Certified correlations of the spin-½ Heisenberg three-leg ladder

Each cell n ∈ ℤ has spins aₙ, bₙ and cₙ of length ½ (ħ = 1), and

H = Σₙ [aₙ·aₙ₊₁ + bₙ·bₙ₊₁ + cₙ·cₙ₊₁ + 2 (aₙ·bₙ + bₙ·cₙ)].

Bound the mean of O = aₙ·aₙ₊₁, averaged over n, in every ground state, and then other correlations.

Bounds, including those on probabilities, are rounded outwards (lower ones down, upper ones up). Widths and probabilities come from the printed bounds.

The spectrum of O runs from −0.75 to 0.25. A matrix-product state of bond dimension χ = 48 has energy at most U = −2.6393 per cell. A ground state of H is a trial state for H + tΣₙO, so if that operator's energy is at least L(t), then t⟨O⟩ ≥ L(t) − U.

For t = 2, that operator is the sum of the translates of

K = 1.5 a₁·a₂ + 1.5 a₂·a₃ + b₁·b₂ + c₁·c₂ + 0.25 a₁·b₁ + 1.75 a₂·b₂ + 0.5 b₁·c₁ + 1.5 b₂·c₂.

The sectors of K begin at −3.777 for total spin ½, −2.979 for 3/2, −1.281 for 5/2 and 2.25 for 7/2. So ⟨O⟩ ≥ (−3.777 + 2.6393)/2 ≥ −0.569.

For t = −2, take

K = −a₁·a₂ + b₁·b₂ + c₁·c₂ + a₁·b₁ + a₂·b₂ + b₁·c₁ + b₂·c₂.

The sectors of K begin at −(3 + 4√3)/4 ≈ −2.4821 for total spin 0, −2.414 for 1, −1.123 for 2 and 1.25 for 3. So ⟨O⟩ ≤ (−2.483 + 2.6393)/(−2) ≤ −0.078.

Averaged over translations, any state's density matrix on the consecutive sites a₁, b₁, c₁, a₂, b₂, c₂, a₃, b₃, c₃, a₄, b₄ (written a₁…b₄) has equal marginals on its first and last eight spins. Minimizing the energy over all such matrices, at round values of t picked with hindsight from the optimization below, gives:

t | L(t) | ⟨O⟩
−2 | −2.277 | ≤ −0.181
−1 | −2.419 | ≤ −0.220
−0.5 | −2.547 | ≤ −0.184
1 | −3.080 | ≥ −0.441
2 | −3.503 | ≥ −0.432
5 | −4.890 | ≥ −0.451

With t optimized for each side, and shown rounded, the interval closes as follows. Each row rests on separate certificates, which are not printed. At infinite t, H drops out, which leaves a bound on O alone, such as an end of its spectrum. Widths are fractions of the operator's spectral range.

best cluster tried of each length, by L(0) | L(0) | best t (lower, upper) | ⟨O⟩ | width | time
a₁…c₂ | −3.130 | ∞, −1.86 | −0.75 to −0.079 | 67% | 0.07 s
a₁…a₃ | −2.895 | 17, −1.72 | −0.497 to −0.106 | 39% | 0.1 s
c₁…a₄ | −2.785 | 3.53, −1.275 | −0.463 to −0.187 | 28% | 0.1 s
a₁…c₃ | −2.719 | 2.158, −1.08 | −0.446 to −0.216 | 23% | 0.3 s
a₁…a₄ | −2.709 | 1.82, −1.02 | −0.438 to −0.219 | 22% | 0.6 s
a₁…b₄ | −2.705 | 1.73, −1.0 | −0.431 to −0.220 | 21% | 3 s

Without any U, a₁…b₄ allows −0.501 to 0.25; with U = −1.74999 (χ = 1), −0.501 to 0.222; with U = −2.387 (χ = 2), −0.494 to −0.055; with U = −2.559 (χ = 4), −0.464 to −0.154; with U = −2.623 (χ = 8), −0.440 to −0.205.

The same method bounds other means. The last two columns, from the density matrix that gives L(0) and from the trial state, are uncertified.

operator | spectral range | proved on a₁…b₄ | width | at L(0) | trial state
aₙ·aₙ₊₁ | 1 | −0.431 to −0.220 | 21% | −0.340 | −0.310
bₙ·bₙ₊₁ | 1 | −0.325 to −0.116 | 21% | −0.226 | −0.208
aₙ·bₙ | 1 | −0.586 to −0.293 | 29% | −0.450 | −0.453
cₙ·aₙ₊₁ | 1 | −0.338 to −0.098 | 24% | −0.219 | −0.202
aₙ·cₙ | 1 | 0.144 to 0.25 | 11% | 0.225 | 0.228
bₙ·aₙ₊₁ | 1 | 0.134 to 0.236 | 10% | 0.197 | 0.184
cₙ·aₙ₊₂ | 1 | 0.051 to 0.228 | 18% | 0.170 | 0.130
bₙ·aₙ₊₂ | 1 | −0.286 to −0.039 | 25% | −0.166 | −0.118
aₙ·aₙ₊₂ | 1 | 0.068 to 0.245 | 18% | 0.193 | 0.140

These averages over n have consequences. The spins aₙ and bₙ are entangled for at least some n, as −0.293 < −0.25, the limit for separable states, and form a singlet with mean probability 54.3 to 83.6%.